Temple and Lehmann bounds for a Coulomb-plus-logarithmic potential for charmonium in the p wave

In the continuum in three dimensions, H = −0.625∇² + V(r), in GeV and GeV⁻¹, for two quarks of mass 1.6, with V(r) = −0.1/r + 0.6 ln r. Bound the lowest level E with ℓ = 1, using N-term polynomials in r times r² e^(−0.7r) or in r² times r² e^(−0.1r²) as reduced radial functions. Errors are relative to the kinetic energy.

Bounds are rounded outwards (lower ones down, upper ones up), and Temple's parameter ρ is rounded down. Errors and the gap come from the printed numbers.

Temple's bound, E ≥ ⟨H⟩ − σ²/(ρ − ⟨H⟩) with σ² = ⟨H²⟩ − ⟨H⟩², follows from (H − E)(H − ρ) ≥ 0. It needs a ρ above ⟨H⟩ and no higher than the rest of this sector's spectrum. Interval arithmetic shows V + 1.25/r² ≥ 1.4246 + 0.02166/sinh²(0.19r) − 1.03458313125 sech²(0.19r). That Pöschl–Teller potential, a constant plus 0.625[α²s(s − 1)/sinh²(αr) − α²b(b + 1) sech²(αr)] with α = 0.19, s = 1.6 and b = 6.29, adds 0.625[−α²(b − s − 2n)²] to that constant for n nodes. It therefore has its second level at 1.4246 + 0.625[−(0.19·2.69)²] ≈ 1.2613, so take ρ = 1.26. For reference, node counting gives 0.962249108 < E < 0.962249109, with a kinetic energy near 0.318. The tables give the N-term Ritz upper bound, that state's variance and Temple bound, and Lehmann's lower bound. Brackets give errors from the middle of the node count's interval.

For u = r² e^(−0.7r), Hu/u = 1.65/r − 0.30625 + 0.6 ln r. ⟨1/r⟩ = 7/20 = 0.35 and ⟨ln r⟩ ≈ 1.16964543, so ⟨H⟩ ≈ 0.97303726. The square is 2.7225/r² − 1.010625/r + 0.0937890625 + 0.36 ln²(r) + 1.98 ln(r)/r − 0.3675 ln r, so ⟨H²⟩ ≈ 0.4446750 − 0.3537188 + 0.0937891 + 0.5721816 + 0.6373143 − 0.4298447 ≈ 0.9643965 and σ² ≈ 0.0175950. Temple subtracts 0.0175950/0.286963 ≈ 0.06131.
With u normalized and ru added, the matrices of 1, H and H² are S ≈ [[1, 3.57143], [3.57143, 15.3061]], H ≈ [[0.973037, 3.4912], [3.4912, 15.9393]] and G ≈ [[0.964397, 3.4033], [3.4033, 16.9434]]. From the unrounded entries, Ritz's equation is λ² − 2.31107λ + 1.30186 ≈ 0. Lehmann's bound, the best Temple bound in the span, is the root below ρ of det(G − ρH − λ(H − ρS)), here λ² − 4.04526λ + 2.95725 ≈ 0.
N | Ritz | its σ² | its Temple bound | Lehmann
1 | 0.9731 (3.4%) | 0.0176 | 0.911 (16%) | 0.911 (16%)
2 | 0.973 (3.4%) | 0.0203 | 0.902 (19%) | 0.9578 (1.4%)
3 | 0.96441 (0.68%) | 0.00313 | 0.9538 (2.7%) | 0.9611 (0.36%)
4 | 0.962332 (0.026%) | 0.0000975 | 0.96200 (0.078%) | 0.96206 (0.059%)
6 | 0.962265 (0.0050%) | 0.0000618 | 0.96205 (0.063%) | 0.962186 (0.020%)
8 | 0.96224921 (0.000032%) | 1.21×10⁻⁶ | 0.9622451 (0.0013%) | 0.9622467 (0.00076%)
At N = 8 (0.2 s), the Ritz state's innermost 1% of probability carries 89% of σ², and its outermost 1% carries 4%. The node count's ρ = 1.279 would take Lehmann's bound to 0.9622470 (0.00066%).

For u = r² e^(−0.1r²), Hu/u = −0.1/r + 0.625 − 0.025r² + 0.6 ln r. ⟨1/r⟩ = 4√5/(15√π) ≈ 0.33641767, ⟨r²⟩ = 25/2 = 12.5 and ⟨ln r⟩ ≈ 1.1562973, so ⟨H⟩ ≈ 0.9726366. The square is 0.01/r² − 0.125/r + 0.390625 + 0.005r − 0.03125r² + 0.000625r⁴ + 0.36 ln²(r) − 0.12 ln(r)/r + 0.75 ln r − 0.03r² ln r, so ⟨H²⟩ ≈ 0.001333333 − 0.042052209 + 0.390625000 + 0.016820883 − 0.390625000 + 0.136718750 + 0.525460619 − 0.041020528 + 0.867222957 − 0.508611479 ≈ 0.95587233 and σ² ≈ 0.0098504. Temple subtracts 0.0098504/0.28736 ≈ 0.03428.
Adding r²u gives S ≈ [[1, 12.5], [12.5, 218.75]], H ≈ [[0.972637, 12.1796], [12.1796, 236.64]] and G ≈ [[0.955872, 11.9912], [11.9912, 265.266]]. From the unrounded entries, Ritz's equation is λ² − 2.31864λ + 1.30916 ≈ 0. Lehmann's is λ² − 2.58344λ + 1.54369 ≈ 0.
N | Ritz | its σ² | its Temple bound | Lehmann
1 | 0.973 (3.4%) | 0.00985 | 0.938 (7.6%) | 0.938 (7.6%)
2 | 0.973 (3.4%) | 0.00986 | 0.938 (7.6%) | 0.938 (7.6%)
3 | 0.9642 (0.61%) | 0.00378 | 0.951 (3.5%) | 0.9541 (2.6%)
4 | 0.96373 (0.47%) | 0.00322 | 0.9528 (3.0%) | 0.9543 (2.5%)
6 | 0.96267 (0.13%) | 0.00150 | 0.9576 (1.5%) | 0.9583 (1.2%)
8 | 0.96243 (0.057%) | 0.000849 | 0.9595 (0.86%) | 0.9599 (0.74%)
At N = 8 (1.0 s), the Ritz state's innermost 1% of probability carries 61% of σ², and its outermost 1% carries 4%.

With ρ = 1.26, the tables give at best 0.9622467 ≤ E ≤ 0.96224921, a gap of 0.00079%.